A particle in a floor plan of 14 rectangles

· A · · ·
· B C · ·
D E F G H
I J K L M
N · · · ·

The columns are 1, 1, 2, 3 and 3 wide, and the rows, from the top, 1, 1, 4, 4 and 4 high. Bound the lowest eigenvalue λ of the continuum −∇² in the lettered region, with ψ = 0 on its walls. Which shared edges matter most to the lower bound?

Bounds are rounded outwards (lower ones down, upper ones up). Gaps and losses come from the printed bounds.

Enlarging the region lowers λ, so the enclosing 10×14 box gives λ ≥ π²(1/100 + 1/196) ≥ 0.1490. Rounding it into a disc of the same area 88 also lowers it (Faber–Krahn), so λ ≥ 2.4048²π/88 ≥ 0.2064. Along a wall-to-wall chord of length ℓ, the kinetic energy is at least π²/ℓ² per unit probability. Summed over the axis-parallel chords through a point, 1/ℓ² is 1/144 + 1/100 = 61/3600 in D and I; 1/100 + 1/100 = 1/50 in E and J; 1/100 + 1/81 = 181/8100 in F and K; 1/100 + 1/64 = 41/1600 in G, H, L and M; 1/100 + 1/9 = 109/900 in B; 1/81 + 1/9 = 10/81 in C; and no less in A and N. So λ ≥ 61π²/3600 ≥ 0.1672.

The inscribed 10×8 rectangle DEFGHIJKLM gives λ ≤ 41π²/1600 ≤ 0.2530. A better trial state mixes the normalized ground states of two rectangles, each extended by zero: u₁ on DEFGHIJKLM (10×8, level 0.2530) and u₂ on BCEFJK (3×9, level 1.219). Where they overlap, (∫uᵢuⱼ, ∫∇uᵢ·∇uⱼ) is (0.472, 0.105) for u₁u₂. These are rounded to the safe side, and ψ = 50u₁ + u₂ has ∫ψ² ≥ 2548.2 and ∫|∇ψ|² ≤ 644.219, so λ ≤ 0.2529.

Hersch's method gives each shared edge its own number p, and adds p∫ψ² over that edge to the energy on one side and −p∫ψ² on the other, which changes nothing in total. Each rectangle then separates into intervals with these Robin coefficients at their ends (∞ at walls), and λ is at least the lowest rectangle's level. The table gives each interval's two coefficients and its ground state, with rounded constants and coordinates measured within the rectangle, and adds up the exact levels, each rounded down.

rectangle | x ends: ground state | y ends: ground state | level ≥
A | (∞, ∞): sin(πx) | (−3.114, ∞): sinh(3.10(1−y)) | 9.8696 − 9.6189 = 0.2507
B | (∞, −0.573): sin(1.08x) | (−1.125, 3.114): sinh(0.965(1−y) + 0.32) | 1.1769 − 0.9318 = 0.2451
C | (0.573, ∞): sin(1.04(2−x)) | (−1.263, ∞): sinh(0.912(1−y)) | 1.0767 − 0.8318 = 0.2449
D | (∞, −0.984): sin(0.219x) | (0.093, ∞): sin(0.444(4−y)) | 0.0478 + 0.1973 = 0.2451
E | (0.984, −0.417): sin(0.363x + 0.35) | (0.023, 1.125): sin(0.337(4−y) + 0.29) | 0.1315 + 0.1135 = 0.2450
F | (0.417, −0.048): cos(0.362x − 0.86) | (0.014, 1.263): sin(0.338(4−y) + 0.26) | 0.1310 + 0.1140 = 0.2450
G | (0.048, 0.238): cos(0.286x − 0.17) | (0.018, ∞): sin(0.404(4−y)) | 0.0820 + 0.1630 = 0.2450
H | (−0.238, ∞): sin(0.300(3−x)) | (0.002, ∞): sin(0.394(4−y)) | 0.0900 + 0.1552 = 0.2452
I | (∞, −0.946): sin(0.400x) | (3.102, −0.093): sin(0.292y + 0.094) | 0.1602 + 0.0853 = 0.2455
J | (0.946, −0.424): sin(0.321x + 0.33) | (∞, −0.023): sin(0.377y) | 0.1028 + 0.1424 = 0.2452
K | (0.424, −0.1): cos(0.313x − 0.94) | (∞, −0.014): sin(0.384y) | 0.0978 + 0.1471 = 0.2449
L | (0.1, 0.236): cos(0.316x − 0.31) | (∞, −0.018): sin(0.381y) | 0.0998 + 0.1450 = 0.2448
M | (−0.236, ∞): sin(0.303(3−x)) | (∞, −0.002): sin(0.391y) | 0.0918 + 0.1532 = 0.2450
N | (∞, ∞): sin(πx) | (∞, −3.102): sinh(3.10y) | 9.8696 − 9.6225 = 0.2471

Hence λ ≥ 0.2448, set by L. Subdividing tightens this. Each row below uses the optimal p on its grid for the lower bound, and Rayleigh–Ritz with piecewise biquadratic functions for the upper one. Graded parts grow as 1:3:5:… from both ends.

parts per side | numbers p | functions | lower | upper | gap/upper | time
1 | 18 | 37 | 0.2450 | 0.2495 | 1.8% | 6 ms
2 equal | 92 | 185 | 0.2461 | 0.2481 | 0.81% | 20 ms
4 equal | 408 | 817 | 0.24688 | 0.24779 | 0.37% | 70 ms
8 equal | 1712 | 3425 | 0.24728 | 0.24771 | 0.17% | 0.2 s
8 graded | 1712 | 3425 | 0.24747 | 0.24767 | 0.081% | 0.4 s
16 graded | 7008 | 14017 | 0.247599 | 0.247656 | 0.023% | 0.9 s

The certificate's 0.2448 closes 93% of the gap between Faber–Krahn's 0.2064 and the upper bound 0.247656.

The undivided rectangles give 0.2450 with optimal p. Here one edge at a time is held at p = 0, a plain Neumann cut, and the others are re-optimized.

edge | size of its best p | λ ≥ | loss
D–E | 0.98 | 0.2077 | 0.0373
E–F | 0.42 | 0.2162 | 0.0288
I–J | 0.95 | 0.2197 | 0.0253
J–K | 0.42 | 0.2233 | 0.0217
C–F | 1.26 | 0.2253 | 0.0197
G–H | 0.24 | 0.2299 | 0.0151
L–M | 0.24 | 0.2301 | 0.0149
K–L | 0.10 | 0.2403 | 0.0047
B–E | 1.13 | 0.2424 | 0.0026
F–G | 0.05 | 0.2435 | 0.0015
B–C | 0.57 | 0.2447 | 0.0003
I–N | 3.10 | 0.2447 | 0.0003
A–B | 3.11 | 0.2447 | 0.0003
G–L | 0.02 | 0.2448 | 0.0002

No other edge costs more than the last row. The largest p, 3.11 at A–B, isn't the most needed: its two rectangles hold <0.1% of the best trial state, and those of D–E hold 2.9%.